Weighted clusters for the spin-1/2 ring-exchange model on a modulated triangular lattice, J = (1, 0.8, 1, 0.6), K = 0.1

Spins 1/2 sit on an infinite triangular lattice with a periodic pattern of couplings. Its 2D cell has two sites (A, B), and B(0,1) is B shifted by (0,1) cells. Each cell's six bonds form four classes of equivalent bonds:
class 1, J₁ = 1: A–B, A–B(0,1) (making chains)
class 2, J₂ = 0.8: B–B(0,1) (making chains)
class 3, J₃ = 1: A–B(−1,0), A–B(−1,1) (making chains)
class 4, J₄ = 0.6: A–A(0,1) (making chains)
At these couplings classes 1 and 3 are also equivalent to each other, but only symmetries that keep each class are used.
H = Σ J Sᵢ·Sⱼ + K Σ R counts each bond once, with K = 0.1 and ħ = 1. Each cell has a term R on the ring A–B–A(1,0)–B(0,1). It is the cyclic permutation of the four spins plus its inverse. Bound the ground-state energy per site, e.

Bounds are rounded outwards (lower ones down, upper ones up). Unless stated otherwise, gaps and percentages come from the printed numbers.

Let c₁, c₂, c₃, c₄ be the means of ⟨S·S⟩ over each class and r that of ⟨R⟩ over the rings. Then e = c₁ + 0.4 c₂ + c₃ + 0.3 c₄ + 0.05 r. One bond has S·S = −3/4, 1/4 at total spin 0, 1, with levels −0.75, 0.25 in classes 1 and 3; −0.6, 0.2 in class 2; −0.45, 0.15 in class 4. R lies between −2 and 2. Term by term, e ≥ −2 × 0.75 − (1/2) × 0.6 − (1/2) × 0.45 − (1/2) × 0.2 = −2.1250.

Any state bounds e from above. These repeat a unit along the given cell vectors, perhaps with commuting or disjoint gates on top, so that interval arithmetic can evaluate them on the infinite lattice.
optimized unit | repeated by | e ≤
eight unentangled spins | (1,0) (0,4) | −0.3514
one 16-site cluster | (2,−2) (1,3) | −0.4842
one 16-site cluster joined by three 4-site gates | (2,−2) (1,3) | −0.5134

For Anderson's cluster bound, spread one cell's total couplings, 2 for c₁, 0.8 for c₂, 2 for c₃, 0.6 for c₄ and 0.1 for r, over the matching terms in a cluster, to make an operator W. Averaged over its symmetry copies, ⟨W⟩ = 2e in the ground state, so e ≥ λ/2 for its lowest eigenvalue λ. The weights can be tuned, and other terms added with weights that cancel over equivalent places, since neither changes that average. These are six of 47 clusters tried with tuned weights, each the best trade-off of bound and simplicity in its size range, except V, picked as a weaker contrast:
I, B with its six neighbours: B, A, A(0,−1), B(0,1), B(0,−1), A(1,0), A(1,−1)
II, B with its six neighbours and two further sites: B, A, A(0,−1), B(−1,0), A(1,0), A(1,−1), B(1,0), B(0,1), B(0,−1)
III, B with its six neighbours and four further sites: B, A, A(0,−1), B(−1,0), A(1,0), A(1,−1), B(1,0), B(0,1), B(0,−1), B(1,1), B(1,−1)
IV, a triangle with seven of its nine neighbours and three further sites: A, A(0,−1), B(−1,0), B, A(−1,0), A(−1,−1), B(−2,0), B(−1,1), B(−1,−1), B(0,1), B(0,−1), A(1,0), A(1,−1)
V, B with its six neighbours and six further sites: B, A, A(0,−1), B(−1,0), A(1,0), A(1,−1), B(1,0), B(0,1), B(0,−1), A(1,1), A(1,−2), B(−1,1), B(−1,−1)
VI, a class-4 bond with its eight neighbours and four further sites: A, A(0,1), B(−1,1), B(0,1), B(−1,0), B(−1,2), B, B(0,2), A(0,−1), A(0,2), B(−1,−1), B(−1,3), A(−1,−1), A(−1,2)

The table has certified lower bounds on e, with the number of free weights in brackets. The gap is from a row's best bound to the best trial state's energy, relative to 0.5259, that state's depth below the infinite-temperature energy 0.0125.
cluster | sites | bonds by class | equal weights | tuned weights | added pair terms | added four-site terms | gap | seconds
I | 7 | 4+2+4+2 | −0.6862 | −0.5759 (3) | none free | −0.5759 (4) | 12% | <0.1
II | 9 | 6+2+6+2 | −0.6283 | −0.5750 (5) | −0.5750 (7) | −0.5750 (10) | 12% | <0.1
III | 11 | 8+4+6+2 | −0.6427 | −0.5692 (7) | −0.5673 (14) | −0.5616 (59) | 9.2% | 1
IV | 13 | 8+4+10+3 | −0.6342 | −0.5584 (11) | −0.5546 (23) | not run | 7.8% | 2
V | 13 | 6+4+10+4 | −0.6870 | −0.5673 (9) | −0.5654 (21) | not run | 9.9% | 2
VI | 14 | 10+6+8+3 | −0.6559 | −0.5913 (10) | −0.5865 (23) | not run | 14% | 3
On IV, tuned weights close 63% of the gap from −0.6342 and added pair terms 3.1%. The 13 sites of IV beat the 14 of VI by 0.0319.

Number the sites of IV from 1 to 13. Each row's terms share its weight evenly.
for | terms | equal weight | mean in a ground state of that W | tuned weight
c₁ | 1–4, 2–4 | 0.5 | −0.250 | 0.845
c₁ | 1–10, 2–11 | 0.5 | −0.343 | 0.318
c₁ | 3–5, 3–6 | 0.5 | −0.338 | 0.665
c₁ | 5–8, 6–9 | 0.5 | −0.403 | 0.172
c₂ | 3–8, 3–9 | 0.4 | 0.099 | 0.417
c₂ | 4–10, 4–11 | 0.4 | 0.010 | 0.383
c₃ | 1–3, 2–3 | 0.4 | −0.191 | 0.908
c₃ | 1–8, 2–9 | 0.4 | −0.380 | 0.326
c₃ | 4–12, 4–13 | 0.4 | −0.102 | 0.583
c₃ | 5–7, 6–7 | 0.4 | −0.350 | 0.045
c₃ | 10–12, 11–13 | 0.4 | −0.487 | 0.138
c₄ | 1–2 | 0.2 | −0.091 | 0.352
c₄ | 5–6 | 0.2 | 0.052 | 0.139
c₄ | 12–13 | 0.2 | −0.367 | 0.109
r | 5–3–1–8, 6–9–2–3 | 0.05 | 0.486 | 0.053
r | 1–4–12–10, 2–11–13–4 | 0.05 | 0.327 | 0.047
Equal weights let c₃ be −0.487 on 10–12 but −0.102 on the equivalent 4–12. Tuning gives these two terms the weights 0.069 and 0.29, and both means become −0.305 in a mixture of the tuned W's lowest states. For total Sᶻ = 1/2, 3/2, 5/2, 7/2, 9/2, W's lowest levels are −1.1167, −1.1032, −1.0808, −1.0438, −0.9542, and no other sector goes below the least of them. With these rounded weights, interval Cholesky factorization proves W ≥ −1.1168, so e ≥ −0.5584.

That optimum still tells apart operators that the lattice makes equivalent. Added terms equalize the sets (a), (b) and (c) in turn, each the best of up to four tried, using five of the twelve further free weights.
set | added terms | mean just before its turn | weight
(a) | S·S on 1–7, 2–7 | −0.156 | −0.025
(a) | S·S on 3–12, 3–13 | −0.120 | 0.059
(a) | S·S on 8–12, 9–13 | −0.304 | −0.034
(b) | S·S on 4–5, 4–6 | −0.125 | 0.034
(b) | S·S on 5–10, 6–11 | −0.204 | −0.034
(c) | S·S on 3–10, 3–11 | 0.067 | 0.012
(c) | S·S on 4–8, 4–9 | 0.067 | 0.021
(c) | S·S on 7–8, 7–9 | 0.023 | −0.033
The 16 earlier weights are now 0.821, 0.34, 0.669, 0.17, 0.427, 0.373, 0.917, 0.347, 0.557, 0.033, 0.146, 0.342, 0.143, 0.115, 0.052, 0.048. With this rounding, W ≥ −1.1113, so e ≥ −0.5557, a gain of 0.0027. With unrounded weights, the three steps bring 66%, 21% and 13% of the gain. The table's −0.5546 comes from a separate certificate, with all 23 free weights tuned to seven decimals.

The best lower bound is the table's entry for IV with added pair terms, whose certificate isn't printed. So −0.5546 ≤ e ≤ −0.5134, which is 0.1620 to 0.2032 below the unentangled state's −0.3514. Diagonalizing 20 sites with periods (2,0) (0,5) gives an uncertified −0.5672, which the lower bound rules out for the infinite lattice.
uncertified mean | optimum of cluster IV | best trial state | difference × coefficient in e
c₁ | −0.2943 | −0.3242 | −0.0299
c₂ | 0.0212 | 0.1721 | 0.0604
c₃ | −0.2954 | −0.3242 | −0.0288
c₄ | 0.0176 | 0.1726 | 0.0465
r | 0.4270 | 0.2875 | −0.0070
The last column adds up to 0.0412, which is cluster IV's gap.

Retuning cluster IV, without added terms, at other values of K gives these bounds, beside some of its uncertified means:
K | e ≥ | r
−0.5 | −0.8015 | 1.10
−0.3 | −0.6996 | 0.93
−0.1 | −0.6168 | 0.73
0.3 | −0.6206 | −1.08
0.5 | −0.7408 | −1.27
0.9 | −1.0027 | −1.34
Used as a trial state at another K, the original ground state has energy e + (0.5 r)(K − 0.1), which can't be below that row's bound. Since e ≤ −0.5134, K = 0.3 gives r ≥ (−0.6206 + 0.5134)/0.1 ≥ −1.072 and K = −0.3 gives r ≤ (−0.6996 + 0.5134)/(−0.2) ≤ 0.931.